Cutting a 16-site piece of the square lattice into fragments: lower bounds in the attractive Hubbard model

The sites, with one orbital each, lie on a square grid:

         1   2
     3   4   5   6
 7   8       9  10
11  12  13  14
    15  16

The 20 nearest-neighbour bonds are 1–2, 3–4–5–6, 7–8, 9–10, 11–12–13–14, 15–16, 1–4, 2–5, 3–8, 5–9, 6–10, 7–11, 8–12, 9–14, 12–15 and 13–16. The Hamiltonian is H = −t Σ hᵢⱼ + U Σ nᵢ↑nᵢ↓, where hᵢⱼ = Σσ (c†ᵢσ cⱼσ + h.c.) hops along a bond. Here t = 1 and U = −6, so energies are in units of t.

We bound E₀, the lowest energy of this finite lattice model with 14 electrons, using interacting pieces of at most five sites.

Bounds are rounded outwards (lower ones down, upper ones up). Gaps and percentages come from the printed numbers.

From above, the best determinant found gives −47.692 and a matrix-product state of bond dimension 200 gives E₀ ≤ −49.382, with a hopping energy of −13.1. For a lower bound, put xᵢ = nᵢ − 1 and qᵢ = xᵢ²/2. Since Σxᵢ = −2, the on-site terms equal −6Σqᵢ + 6, and any multiple μ(Σxᵢ + 2) can be subtracted. If H is cut into pieces, E₀ is at least the sum of their lowest eigenvalues, each taken over all electron numbers N and spins S (Anderson's bound).

Start with the squares with linking pieces. A linking piece is a bond that those rings miss, with its neighbours if that makes at most six. Each term is shared equally among those of the eight pieces that contain it. Here μ = 0, which leaves a constant of 6. Like pieces share a row.

piece | how many | N, S | energy ≥
−(h₁₂ + h₂₅) − (1/2)(h₁₄ + h₄₅) − 3q₁ − 6q₂ − 2q₄ − (3/2)q₅ | 4 | 4, 0 | −7.838
−(1/2)(h₁₄ + h₃₄ + h₃₈ + h₄₅) − 3(q₁ + q₃) − 2(q₄ + q₈) − (3/2)q₅ | 4 | 4, 0 or 6, 0 | −6.827

So E₀ ≥ 6 − 4×7.838 − 4×6.827 = −52.660. The pieces' ground states disagree: ⟨h₃₄⟩ is 0.55 in {1, 3, 4, 5, 8} but 1.20 in {3, 4, 7, 8, 12} (the symmetry-averaged trial state has 0.74), and ⟨q₄⟩ is 0.387 in {1, 3, 4, 5, 8} but 0.449 in {1, 2, 4, 5} (the trial state has 0.432). Moving a little of a term to the piece where it contributes the higher energy raises the sum.

The next table tunes the shares, then adds a free-electron piece that spans the whole graph (its minimum is −Σ|one-electron levels|), and then lets overlapping pieces trade terms Sᵢ·Sⱼ, xᵢxⱼ and longer hops that cancel in the sum. Each entry has its own tuned μ.

pieces | how many | sites in each | equal | tuned | free piece | trades | gap/hopping energy | seconds
bonds | 20 | 2 | −63.10 | −62.31 | −57.75 | −57.75 | 64% | 0.6
stars (a site and its neighbours) | 16 | 3–5 | −54.73 | −52.07 | −52.07 | −52.01 | 20% | 1
connected triples | 34 | 3 | −56.88 | −54.65 | −54.25 | −53.98 | 35% | 1.3
squares with linking pieces | 8 | 4–5 | −52.65 | −51.17 | −51.17 | −50.96 | 12% | 0.9
connected sets of four | 56 | 4 | −56.36 | −51.40 | −51.40 | −51.00 | 12% | 6.3

For the squares with linking pieces, the three steps remove 45%, 0% and 6% of the equal shares' gap.

Here is a whole certificate on the squares with linking pieces, with the shares from the column “trades” rounded. Here μ = −0.14, which leaves a constant of 6.28. Copies are images under the symmetries of H. A piece's slack is its mean in the symmetry-averaged trial state less its bound.

piece | copies | N, S | energy ≥ | slack
−h₁₂ − 0.85h₁₄ − 0.01h₁₅ − 0.98h₂₅ − 0.77h₄₅ − 5.61q₁ − 6q₂ + 0.05q₄ − 2.9q₅ + 0.12x₁ + 0.14x₂ + 0.04x₄ + 0.06x₅ − 0.07x₁x₄ − 0.02x₁x₅ − 0.04x₄x₅ − 2.86S₁·S₄ − 0.08S₁·S₅ − 2.59S₄·S₅ | 4 | 2, 0 | −8.839 | 0.252
−0.14h₁₄ + 0.01h₁₅ − 0.01h₁₈ − 0.66h₃₄ − 0.34h₃₈ − 0.19h₄₅ − 0.03h₅₈ − 0.39q₁ − 3q₃ − 6.09q₄ − 0.1q₅ + 0.04q₈ + 0.02x₁ + 0.07(x₃ + x₄) + 0.01x₅ + 0.03x₈ + 0.07x₁x₄ + 0.02(x₁x₅ + x₃x₄) − 0.02x₃x₈ + 0.04x₄x₅ + 2.86S₁·S₄ + 0.08S₁·S₅ + 0.88S₃·S₄ − 0.88S₃·S₈ + 2.59S₄·S₅ | 4 | 3, 1/2 | −5.405 | 0.118
−0.01(h₁₄ + h₇₈ + h₉,₁₀ + h₁₃,₁₆) + 0.01(h₁₈ + h₄₇ + h₉,₁₆ + h₁₀,₁₃) − 0.02(h₂₅ + h₅₆ + h₁₁,₁₂ + h₁₂,₁₅) − 0.04(h₄₅ + h₅₉ + h₈,₁₂ + h₁₂,₁₃) + 0.03(h₄,₁₂ + h₅₈ + h₅,₁₃ + h₉,₁₂) | 1 | free | −0.324 | 0.159

So E₀ ≥ 6.28 − 4×8.839 − 4×5.405 − 0.324 = −51.020. The slacks of all copies add up to 1.639, which is this certificate's gap up to rounding, and 62% of that lies in the piece on {1, 2, 4, 5} and its images. The best entry in the table of all the cuts gives −50.96 ≤ E₀ ≤ −49.382.